Staging in an intercalation compound, with V₃, V₄, V₅, V₆, V₇, W and μ

Each gallery of an infinite layered host is empty or full, n = 0 or 1, and full galleries must be at least 3 apart. The energy is the sum over i of w = V₃nᵢ₋₃nᵢ + V₄nᵢ₋₄nᵢ + V₅nᵢ₋₅nᵢ + V₆nᵢ₋₆nᵢ + V₇nᵢ₋₇nᵢ + Wnᵢ₋₆nᵢ₋₃nᵢ − μnᵢ. Bound the least energy per gallery, E₀, over all sequences, for (V₃, V₄, V₅, V₆, V₇, W, μ) = (−2, −1, 2, 2, −2, 1, 5), (1, 4, 3, 3, 1, 2, 6) and (−3, 3, 3, 1, 2, 2, 2).

A sequence is a walk v → v′ on 19 states, the last seven symbols, and w(x) is the cost of appending x, with × if that is forbidden. For any function u, u(v′) − u(v) telescopes, so E₀ ≥ min [w + u(v′) − u(v)] over all steps. Any cycle's mean cost is an upper bound, and the best u reaches the minimum mean cycle.

For (−2, −1, 2, 2, −2, 1, 5), no step is cheaper than appending 1 to 1000100, so E₀ ≥ −2 − 2 − 5 = −9. Howard's policy iteration chooses one step p from each state, at first the cheapest. It keeps the best cycle, reroutes the states that miss it, and solves u(v) = w − (cycle mean) + u(v′) along p. The next round takes the steps of least w + u(v′). The table gives each round's p, after rerouting, and its u.

v | w(0) | w(1) | p₁ | u₁ | p₂ | u₂ | p₃ | u₃ | p₄ | u₄
0000000 | 0 | −5 | 1 | −16/3 | 1 | 1 | 1 | −16/7 | 1 | −16/7
0000001 | 0 | × | 0 | −5/3 | 0 | 9/2 | 0 | 2/7 | 0 | 2/7
0000010 | 0 | × | 0 | −3 | 0 | 3 | 0 | −15/7 | 0 | −15/7
0000100 | 0 | −7 | 1 | −13/3 | 0 | 3/2 | 1 | −32/7 | 1 | −32/7
0001000 | 0 | −6 | 1 | −25/3 | 1 | 0 | 1 | −37/7 | 1 | −37/7
0001001 | 0 | × | 0 | 4/3 | 0 | 5/2 | 0 | 0 | 0 | 0
0010000 | 0 | −3 | 1 | −10/3 | 1 | 3 | 0 | 4/7 | 1 | −2/7
0010001 | 0 | × | 0 | −11/3 | 0 | 9/2 | 0 | −12/7 | 0 | −12/7
0010010 | 0 | × | 0 | 0 | 0 | 1 | 0 | −17/7 | 0 | −17/7
0100000 | 0 | −3 | 1 | −10/3 | 0 | 1/2 | 0 | −13/7 | 0 | −13/7
0100001 | 0 | × | 0 | −5/3 | 0 | 9/2 | 0 | 2/7 | 0 | 2/7
0100010 | 0 | × | 0 | −5 | 0 | 3 | 0 | −29/7 | 0 | −29/7
0100100 | 0 | −4 | 1 | −4/3 | 0 | −1/2 | 0 | −34/7 | 0 | −34/7
1000000 | 0 | −7 | 1 | −22/3 | 1 | −1 | 1 | −30/7 | 1 | −30/7
1000001 | 0 | × | 0 | −5/3 | 0 | 9/2 | 0 | 2/7 | 0 | 2/7
1000010 | 0 | × | 0 | −3 | 0 | 3 | 0 | −15/7 | 0 | −15/7
1000100 | 0 | −9 | 1 | −19/3 | 0 | 3/2 | 1 | −46/7 | 1 | −46/7
1001000 | 0 | −8 | 1 | −31/3 | 1 | −2 | 1 | −51/7 | 1 | −51/7
1001001 | 0 | × | 0 | 4/3 | 0 | 5/2 | 0 | 0 | 0 | 0

Gaps are relative to the full range of the energy per gallery, from the minimum to the maximum mean cycle, 17/7.
Round 1: repeating (010) gives E₀ ≤ −4/3. The worst step, 0100100 → 1001000, gives E₀ ≥ −31/3 + 4/3 = −9, a gap of 316%.
Round 2: repeating (1000) gives E₀ ≤ −3/2. The worst step, 1000100 → 0001001, gives E₀ ≥ −9 + 5/2 − 3/2 = −8, a gap of 268%.
Round 3: repeating (0001001) gives E₀ ≤ −17/7. The worst step, 0010000 → 0100001, gives E₀ ≥ −3 + 2/7 − 4/7 = −23/7, a gap of 35%.
Round 4: repeating (0001001) gives E₀ ≤ −17/7. Take u = u₄. Then no excess Δ = w + u(v′) − u(v) + 17/7 is negative:

v | u | Δ(0) | Δ(1)
0000000 | −16/7 | 17/7 | 0
0000001 | 2/7 | 0 | ×
0000010 | −15/7 | 0 | ×
0000100 | −32/7 | 12/7 | 0
0001000 | −37/7 | 52/7 | 0
0001001 | 0 | 0 | ×
0010000 | −2/7 | 6/7 | 0
0010001 | −12/7 | 0 | ×
0010010 | −17/7 | 0 | ×
0100000 | −13/7 | 0 | 11/7
0100001 | 2/7 | 0 | ×
0100010 | −29/7 | 0 | ×
0100100 | −34/7 | 0 | 23/7
1000000 | −30/7 | 31/7 | 0
1000001 | 2/7 | 0 | ×
1000010 | −15/7 | 0 | ×
1000100 | −46/7 | 26/7 | 0
1001000 | −51/7 | 66/7 | 0
1001001 | 0 | 0 | ×

Δ vanishes along 0001001 → 0010010 → 0100100 → 1001000 → 0010001 → 0100010 → 1000100 → 0001001, which repeats (0001001), with spacings 4 and 3, so E₀ = (V₃ + V₄ + 2V₇ − 2μ)/7 = −17/7. No other cycle ties. A cheapest fault, …(0001001) 0010001001 (0001001)…, pays 23/7 on 0100100 → 1001001. Now vary μ alone. As E₀ is concave, certificates at the crossings and limits (not shown) prove the whole table.

a ground state | E₀ | range
(0) | 0 | μ ≤ −7/2
(0001001) | (−7 − 2μ)/7 | −7/2 ≤ μ ≤ 28
(001) | (1 − μ)/3 | μ ≥ 28

For (1, 4, 3, 3, 1, 2, 6), no step is cheaper than appending 1 to 0000000, so E₀ ≥ −6.

v | w(0) | w(1) | p₁ | u₁ | p₂ | u₂
0000000 | 0 | −6 | 1 | −57/7 | 1 | −3
0000001 | 0 | × | 0 | −20/7 | 0 | 2
0000010 | 0 | × | 0 | −25/7 | 0 | 1
0000100 | 0 | −5 | 1 | −30/7 | 1 | 0
0001000 | 0 | −2 | 1 | −22/7 | 0 | 1
0001001 | 0 | × | 0 | 0 | 0 | 4
0010000 | 0 | −3 | 1 | −36/7 | 1 | 0
0010001 | 0 | × | 0 | −13/7 | 0 | 3
0010010 | 0 | × | 0 | −5/7 | 0 | 3
0100000 | 0 | −3 | 1 | −36/7 | 0 | −1
0100001 | 0 | × | 0 | −20/7 | 0 | 2
0100010 | 0 | × | 0 | −18/7 | 0 | 2
0100100 | 0 | 0 | 0 | −10/7 | 0 | 2
1000000 | 0 | −5 | 1 | −50/7 | 0 | −2
1000001 | 0 | × | 0 | −20/7 | 0 | 2
1000010 | 0 | × | 0 | −25/7 | 0 | 1
1000100 | 0 | −4 | 1 | −23/7 | 1 | 1
1001000 | 0 | −1 | 1 | −15/7 | 0 | 1
1001001 | 0 | × | 0 | 0 | 0 | 4

Gaps are relative to the full range, 1.
Round 1: repeating (0001001) gives E₀ ≤ −5/7. The worst step, 1001000 → 0010000, gives E₀ ≥ −36/7 + 15/7 = −3, a gap of 229%.
Round 2: repeating (10000100) gives E₀ ≤ −1. Take u = u₂. Then no excess Δ = w + u(v′) − u(v) + 1 is negative:

v | u | Δ(0) | Δ(1)
0000000 | −3 | 1 | 0
0000001 | 2 | 0 | ×
0000010 | 1 | 0 | ×
0000100 | 0 | 2 | 0
0001000 | 1 | 0 | 1
0001001 | 4 | 0 | ×
0010000 | 0 | 0 | 0
0010001 | 3 | 0 | ×
0010010 | 3 | 0 | ×
0100000 | −1 | 0 | 1
0100001 | 2 | 0 | ×
0100010 | 2 | 0 | ×
0100100 | 2 | 0 | 3
1000000 | −2 | 0 | 0
1000001 | 2 | 0 | ×
1000010 | 1 | 0 | ×
1000100 | 1 | 1 | 0
1001000 | 1 | 0 | 2
1001001 | 4 | 0 | ×

Δ vanishes along 0001001 → 0010010 → 0100100 → 1001000 → 0010000 → 0100001 → 1000010 → 0000100 → 0001001, which repeats (00001001), with spacings 5 and 3, so E₀ = (V₃ + V₅ − 2μ)/8 = −1. Other cycles, such as (0000001001) and (00000001001), have no excess either. In all, 15 steps on 13 states lie on such cycles. The largest eigenvalue of their adjacency matrix is the root 1.1216 of x¹⁰ − x⁹ + x⁸ − x⁷ + x⁶ − x⁵ + x⁴ − x³ − 1, whose logarithm, 0.115, is the residual entropy per gallery. Now vary μ alone.

a ground state | E₀ | range
(0) | 0 | μ ≤ 0
(00000001) | −μ/8 | 0 ≤ μ ≤ 8/5
(00000001001) | (1 − 2μ)/11 | 8/5 ≤ μ ≤ 6
(00001001) | (2 − μ)/4 | 6 ≤ μ ≤ 14
(0001001) | (7 − 2μ)/7 | 14 ≤ μ ≤ 21
(001) | (6 − μ)/3 | μ ≥ 21

For (−3, 3, 3, 1, 2, 2, 2), no step is cheaper than appending 1 to 0000100, so E₀ ≥ −3 − 2 = −5.

v | w(0) | w(1) | p₁ | u₁
0000000 | 0 | −2 | 1 | −11/3
0000001 | 0 | × | 0 | −7/3
0000010 | 0 | × | 0 | −3
0000100 | 0 | −5 | 1 | −11/3
0001000 | 0 | 1 | 0 | −4/3
0001001 | 0 | × | 0 | 2/3
0010000 | 0 | 1 | 0 | −2
0010001 | 0 | × | 0 | −1/3
0010010 | 0 | × | 0 | 0
0100000 | 0 | −1 | 1 | −8/3
0100001 | 0 | × | 0 | −7/3
0100010 | 0 | × | 0 | −1
0100100 | 0 | −2 | 1 | −2/3
1000000 | 0 | 0 | 0 | −3
1000001 | 0 | × | 0 | −7/3
1000010 | 0 | × | 0 | −3
1000100 | 0 | −3 | 1 | −5/3
1001000 | 0 | 3 | 0 | −4/3
1001001 | 0 | × | 0 | 2/3

Round 1: repeating (010) gives E₀ ≤ −2/3. Take u = u₁. Then no excess Δ = w + u(v′) − u(v) + 2/3 is negative:

v | u | Δ(0) | Δ(1)
0000000 | −11/3 | 2/3 | 0
0000001 | −7/3 | 0 | ×
0000010 | −3 | 0 | ×
0000100 | −11/3 | 3 | 0
0001000 | −4/3 | 0 | 8/3
0001001 | 2/3 | 0 | ×
0010000 | −2 | 0 | 4/3
0010001 | −1/3 | 0 | ×
0010010 | 0 | 0 | ×
0100000 | −8/3 | 1/3 | 0
0100001 | −7/3 | 0 | ×
0100010 | −1 | 0 | ×
0100100 | −2/3 | 0 | 0
1000000 | −3 | 0 | 4/3
1000001 | −7/3 | 0 | ×
1000010 | −3 | 0 | ×
1000100 | −5/3 | 1 | 0
1001000 | −4/3 | 0 | 14/3
1001001 | 2/3 | 0 | ×

Δ vanishes along 1001001 → 0010010 → 0100100 → 1001001, which repeats (001), which is stage 3, so E₀ = (V₃ + V₆ + W − μ)/3 = −2/3. Other cycles, such as (000001001), have no excess either. In all, 11 steps on 10 states lie on such cycles. The largest eigenvalue of their adjacency matrix is the root 1.1359 of x⁹ − x⁶ − 1, whose logarithm, 0.127, is the residual entropy per gallery. Now vary μ alone.

a ground state | E₀ | range
(0) | 0 | μ ≤ −3/2
(00000001001) | (−3 − 2μ)/11 | −3/2 ≤ μ ≤ 5/4
(000001001) | (−2 − 2μ)/9 | 5/4 ≤ μ ≤ 2
(001) | −μ/3 | μ ≥ 2